The curvature of the energy in N for hard-core bosons on the complete bipartite graph of 2 + 3 sites

The bonds ⟨ij⟩ are 1–3, 1–4, 1–5, 2–3, 2–4, 2–5. N bosons, at most one to a site, have H = Σ [V nᵢnⱼ − t(bᵢ†bⱼ + bⱼ†bᵢ)]. With E(N) the lowest eigenvalue, is G = E(N + 1) + E(N − 1) − 2E(N) positive?
  (a) N = 3; t = 1; V = 4
  (b) N = 3; t = 1; V = −1
  (c) N = 3; t = 1; V = 1

Bounds are rounded outwards (lower ones down, upper ones up). Percentages come from the rounded numbers as printed.

(a) Take N = 2. No off-diagonal element is positive, so by Perron–Frobenius some ground state is nonnegative and has every symmetry. Up to the site permutations (3 4 5), (1 2) and (3 4), the amplitudes (with their weights) are ψ₁ on 11000 (1), ψ₂ on 10100 (6), ψ₃ on 00110 (3). The weight w counts the configurations that share an amplitude. H is symmetric for the squared norm Σ wψ², and ⟨H⟩ = Σ wψ(Hψ)/Σ wψ². On the amplitudes, H acts as
  (Hψ)₁ = −6ψ₂
  (Hψ)₂ = −ψ₁ + 4ψ₂ − 2ψ₃
  (Hψ)₃ = −4ψ₂
For any positive ψ, the lowest level is a weighted average of the entry-by-entry ratios Hψ/ψ, as the overlap of ψ with that nonnegative ground state shows. So the least ratio is a lower bound (Barta), while ⟨H⟩ is an upper bound. ψ = (24, 9, 16) gives Hψ = (−54, −20, −36), with ratios of about −2.25, −2.22, −2.25. The least gives E(2) ≥ −9/4 = −2.25, and ⟨H⟩ = (−1296 − 1080 − 1728)/(576 + 486 + 768) = −684/305 ≤ −2.2426.

Take N = 3. The amplitudes (with their weights) are ψ₁ on 11100 (3), ψ₂ on 10110 (6), ψ₃ on 00111 (1). Now
  (Hψ)₁ = 8ψ₁ − 4ψ₂
  (Hψ)₂ = −2ψ₁ + 8ψ₂ − ψ₃
  (Hψ)₃ = −6ψ₂
ψ = (2, 4, 31) gives Hψ = (0, −3, −24), with ratios of about 0, −0.75, −0.77. The least gives E(3) ≥ −24/31 ≥ −0.7742, and ⟨H⟩ = (−72 − 744)/(12 + 96 + 961) = −816/1069 ≤ −0.7633.

Take N = 4. The amplitudes (with their weights) are ψ₁ on 11110 (3), ψ₂ on 10111 (2). Now
  (Hψ)₁ = 16ψ₁ − 2ψ₂
  (Hψ)₂ = −3ψ₁ + 12ψ₂
ψ = (7, 18) gives Hψ = (76, 195), with ratios of about 10.86, 10.83. The least gives E(4) ≥ 65/6 ≥ 10.8333, and ⟨H⟩ = (1596 + 7020)/(147 + 648) = 2872/265 ≤ 10.8378.

Hence G ≥ 10.8333 − 2.25 − 2·(−0.7633) = 10.1099 and G ≤ 10.8378 − 2.2426 − 2·(−0.7742) = 10.1436, a range of 0.33% of the uncertified numerical value 10.123. So G > 0, and at any chemical potential μ strictly between 1.4867 and 11.5966, E − μN is lower at N = 3 than at 2 or 4.

(b) Take N = 2. Up to the site permutations (3 4 5), (1 2) and (3 4), the amplitudes (with their weights) are ψ₁ on 11000 (1), ψ₂ on 10100 (6), ψ₃ on 00110 (3). Now
  (Hψ)₁ = −6ψ₂
  (Hψ)₂ = −ψ₁ − ψ₂ − 2ψ₃
  (Hψ)₃ = −4ψ₂
ψ = (21, 15, 14) gives Hψ = (−90, −64, −60), with ratios of about −4.29, −4.27, −4.29. The least gives E(2) ≥ −30/7 ≥ −4.2858, and ⟨H⟩ = (−1890 − 5760 − 2520)/(441 + 1350 + 588) = −3390/793 ≤ −4.2749.

Take N = 3. The amplitudes (with their weights) are ψ₁ on 11100 (3), ψ₂ on 10110 (6), ψ₃ on 00111 (1). Now
  (Hψ)₁ = −2ψ₁ − 4ψ₂
  (Hψ)₂ = −2ψ₁ − 2ψ₂ − ψ₃
  (Hψ)₃ = −6ψ₂
ψ = (21, 18, 20) gives Hψ = (−114, −98, −108), with ratios of about −5.43, −5.44, −5.4. The least gives E(3) ≥ −49/9 ≥ −5.4445, and ⟨H⟩ = (−7182 − 10584 − 2160)/(1323 + 1944 + 400) ≤ −5.4338.

Take N = 4. The amplitudes (with their weights) are ψ₁ on 11110 (3), ψ₂ on 10111 (2). Now
  (Hψ)₁ = −4ψ₁ − 2ψ₂
  (Hψ)₂ = −3ψ₁ − 3ψ₂
ψ = (1, 1) gives Hψ = (−6, −6), and the ratios are all equal, so E(4) = −6.

Hence G ≥ −6 − 4.2858 − 2·(−5.4338) = 0.5818 and G ≤ −6 − 4.2749 − 2·(−5.4445) = 0.6141, a range of 5.4% of the numerical value 0.593. So G > 0, and at any chemical potential μ strictly between −1.148 and −0.5662, E − μN is lower at N = 3 than at 2 or 4.

(c) Take N = 2. Up to the site permutations (3 4 5), (1 2) and (3 4), the amplitudes (with their weights) are ψ₁ on 11000 (1), ψ₂ on 10100 (6), ψ₃ on 00110 (3). Now
  (Hψ)₁ = −6ψ₂
  (Hψ)₂ = −ψ₁ + ψ₂ − 2ψ₃
  (Hψ)₃ = −4ψ₂
ψ = (33, 18, 22) gives Hψ = (−108, −59, −72), with ratios of about −3.27, −3.28, −3.27. The least gives E(2) ≥ −59/18 ≥ −3.2778, and ⟨H⟩ = (−3564 − 6372 − 4752)/(1089 + 1944 + 1452) = −4896/1495 ≤ −3.2749.

Take N = 3. The amplitudes (with their weights) are ψ₁ on 11100 (3), ψ₂ on 10110 (6), ψ₃ on 00111 (1). Now
  (Hψ)₁ = 2ψ₁ − 4ψ₂
  (Hψ)₂ = −2ψ₁ + 2ψ₂ − ψ₃
  (Hψ)₃ = −6ψ₂
ψ = (12, 13, 33) gives Hψ = (−28, −31, −78), with ratios of about −2.33, −2.38, −2.36. The least gives E(3) ≥ −31/13 ≥ −2.3847, and ⟨H⟩ = (−1008 − 2418 − 2574)/(432 + 1014 + 1089) = −400/169 ≤ −2.3668.

Take N = 4. The amplitudes (with their weights) are ψ₁ on 11110 (3), ψ₂ on 10111 (2). Now
  (Hψ)₁ = 4ψ₁ − 2ψ₂
  (Hψ)₂ = −3ψ₁ + 3ψ₂
ψ = (2, 3) gives Hψ = (2, 3), and the ratios are all equal, so E(4) = 1.

Hence G ≥ 1 − 3.2778 − 2·(−2.3668) = 2.4558 and G ≤ 1 − 3.2749 − 2·(−2.3847) = 2.4945, a range of 1.6% of the numerical value 2.459. So G > 0, and at any chemical potential μ strictly between 0.911 and 3.3668, E − μN is lower at N = 3 than at 2 or 4.